Weighted clusters for a compass-type model on a six-coordinated tetragonal net, K = (1, 1)

Spins 1/2 with Pauli matrices σ = (X, Y, Z) sit on an infinite six-coordinated tetragonal net. Its 3D cell has two sites (A1, A2), and A1(1,0,0) is A1 shifted by (1,0,0) cells. Each cell's six bonds form two symmetry classes:
class 1, K₁ = 1: x-bonds A1–A1(1,0,0), A2–A2(0,1,0) (making chains)
class 2, K₂ = 1: y-bonds A1–A2, A1–A2(2,1,0); z-bonds A1–A2(0,1,−1), A1–A2(1,−1,−1) (making separate nets)
H = Σ K σᵞᵢσᵞⱼ counts each bond once. Here γ is the bond's own axis. Bound the ground-state energy per site, e.

Bounds are rounded outwards (lower ones down, upper ones up). Gaps and percentages come from the printed numbers.

Let k₁, k₂ be the means of ⟨σᵞσᵞ⟩ over each class. Then e = k₁ + 2k₂. A symmetry that permutes the bonds' axes permutes X, Y and Z with them, by a rotation that includes time reversal if the permutation is odd. A site's half of its bonds splits by axis into anticommuting sums, with norms (1, 1, 1) at A1. Their squares add, so e ≥ −√(1² + 1² + 1²) ≥ −1.7321.

Any state bounds e from above. These repeat a unit along the given cell vectors, perhaps with commuting or disjoint gates on top, so that interval arithmetic can evaluate them on the infinite lattice.
optimized unit | repeated by | e ≤
two unentangled spins | (1,0,0) (0,1,0) (0,0,1) | −1 + 10⁻⁶
two spins with 6 commuting gates exp(−iθSᶻSᶻ), one a bond, in local axes | (1,0,0) (0,1,0) (0,0,1) | −1.2286
one 14-site cluster | (2,−1,0) (1,3,0) (1,0,1) | −1.1610
one 16-site cluster joined by four 4-site gates | (3,0,1) (1,−1,−1) (0,2,0) | −1.1720

For Anderson's cluster bound, spread one cell's total couplings, 2 for k₁ and 4 for k₂, over the matching terms in a cluster, to make an operator W. Averaged over its symmetry copies, ⟨W⟩ = 2e in the ground state, so e ≥ λ/2 for its lowest eigenvalue λ. The weights can be tuned, and other terms added with weights that cancel over equivalent places, since neither changes that average. These are six of 50 clusters tried with tuned weights, each the best trade-off of bound and simplicity in its size range, except V, picked as a weaker contrast:
I, A1 with two of its six neighbours and two further sites: A1, A1(1,0,0), A1(−1,0,0), A2(1,0,0), A2(1,1,0)
II, A1 with its six neighbours: A1, A1(1,0,0), A1(−1,0,0), A2, A2(2,1,0), A2(0,1,−1), A2(1,−1,−1)
III, A1 with its six neighbours and two further sites: A1, A1(1,0,0), A1(−1,0,0), A2, A2(2,1,0), A2(0,1,−1), A2(1,−1,−1), A2(0,1,0), A2(2,0,0)
IV, a class-1 bond with six of its ten neighbours and three further sites: A1, A1(1,0,0), A2(1,1,−1), A2(1,−1,−1), A2(1,0,−1), A2(1,0,0), A2(2,1,0), A1(−1,0,0), A1(2,0,0), A2(2,0,0), A2(1,1,0)
V, A1 with its six neighbours and four further sites: A1, A1(1,0,0), A1(−1,0,0), A2, A2(2,1,0), A2(0,1,−1), A2(1,−1,−1), A2(1,0,0), A2(1,1,0), A1(2,0,0), A1(−2,0,0)
VI, a class-1 bond with eight of its ten neighbours and three further sites: A1, A1(1,0,0), A2(1,1,−1), A2(1,−1,−1), A2(1,0,−1), A2(1,0,0), A2(2,1,0), A1(−1,0,0), A1(2,0,0), A2, A2(3,1,0), A2(2,0,0), A2(1,1,0)

The table has certified lower bounds on e, with the number of free weights in brackets. The gap is from a row's best bound to the best trial state's energy, relative to that energy's magnitude, 1.2286.
cluster | sites | bonds by class | equal weights | tuned weights | added pair terms | added four-site terms | gap | seconds
I | 5 | 3+2 | −2.1719 | −2.1548 (1) | −2.1548 (3) | none free | 75% | 0.1
II | 7 | 2+4 | −1.7321 | −1.7321 (1) | −1.7321 (3) | none free | 41% | 0.2
III | 9 | 4+4 | −1.8167 | −1.6983 (2) | −1.6983 (12) | not run | 38% | 0.4
IV | 11 | 7+6 | −1.9197 | −1.6347 (5) | −1.6347 (36) | not run | 33% | 3
V | 11 | 5+6 | −1.8614 | −1.6939 (4) | −1.6338 (27) | not run | 33% | 5
VI | 13 | 7+8 | −1.9583 | −1.6120 (6) | −1.6120 (51) | not run | 31% | 51
On VI, tuned weights close 47% of the gap from −1.9583 and added pair terms none.

Number the sites of VI from 1 to 13. Each row's terms share its weight evenly.
for | terms | equal weight | mean in a ground state of that W | tuned weight
k₁ | 1–2 | 2/7 | −0.139 | 1
k₁ | 1–8, 2–9 | 4/7 | −0.188 | 0.8
k₁ | 3–5, 4–5 | 4/7 | −0.930 | 0
k₁ | 6–13, 7–12 | 4/7 | −0.300 | 0.2
k₂ | 1–4, 2–3 | 1 | −0.360 | 1.9
k₂ | 1–7, 2–6 | 1 | −0.867 | 1.2
k₂ | 1–10, 2–11 | 1 | −0.902 | 0.8
k₂ | 8–13, 9–12 | 1 | −0.937 | 0.1
Equal weights let k₂ be −0.937 on 8–13 but −0.360 on the equivalent 1–4. Tuning gives these two terms the weights 0.050 and 0.95, and both means become −0.594 in a mixture of the tuned W's lowest states. With these rounded weights, interval Cholesky factorization proves W ≥ −3.2250, so e ≥ −1.6125. The table's −1.6120 comes from a separate certificate, with the weights tuned to seven decimals.

The best lower bound is the table's entry for VI with tuned weights, whose certificate isn't printed. So −1.6120 ≤ e ≤ −1.2286, which is 0.2286 to 0.6120 below the unentangled state's −1. Diagonalizing 8 sites with periods (2,2,0) (1,−1,0) (0,1,1) gives an uncertified −1.4086.
uncertified mean | optimum of cluster VI | best trial state | difference × coefficient in e
k₁ | −0.4247 | −0.2094 | 0.2153
k₂ | −0.5936 | −0.5096 | 0.1680
The last column adds up to 0.3833, which differs from cluster VI's gap of 0.3834 owing to rounding.

Retuning cluster IV, without added terms, at other values of K₂ gives these bounds, beside its uncertified means:
K₂ | e ≥ | k₁ | k₂
0.25 | −1.0352 | −0.96 | −0.15
0.5 | −1.1549 | −0.82 | −0.33
0.75 | −1.3640 | −0.63 | −0.49
1.25 | −1.9385 | −0.37 | −0.63
1.5 | −2.2599 | −0.30 | −0.65
2 | −2.9285 | −0.21 | −0.68
Used as a trial state at another K₂, the original ground state has energy e + (2k₂)(K₂ − 1), which can't be below that row's bound. Since e ≤ −1.2286, K₂ = 2 gives k₂ ≥ (−2.9285 + 1.2286)/2 ≥ −0.850 and K₂ = 0.25 gives k₂ ≤ (−1.0352 + 1.2286)/(−1.5) ≤ −0.128.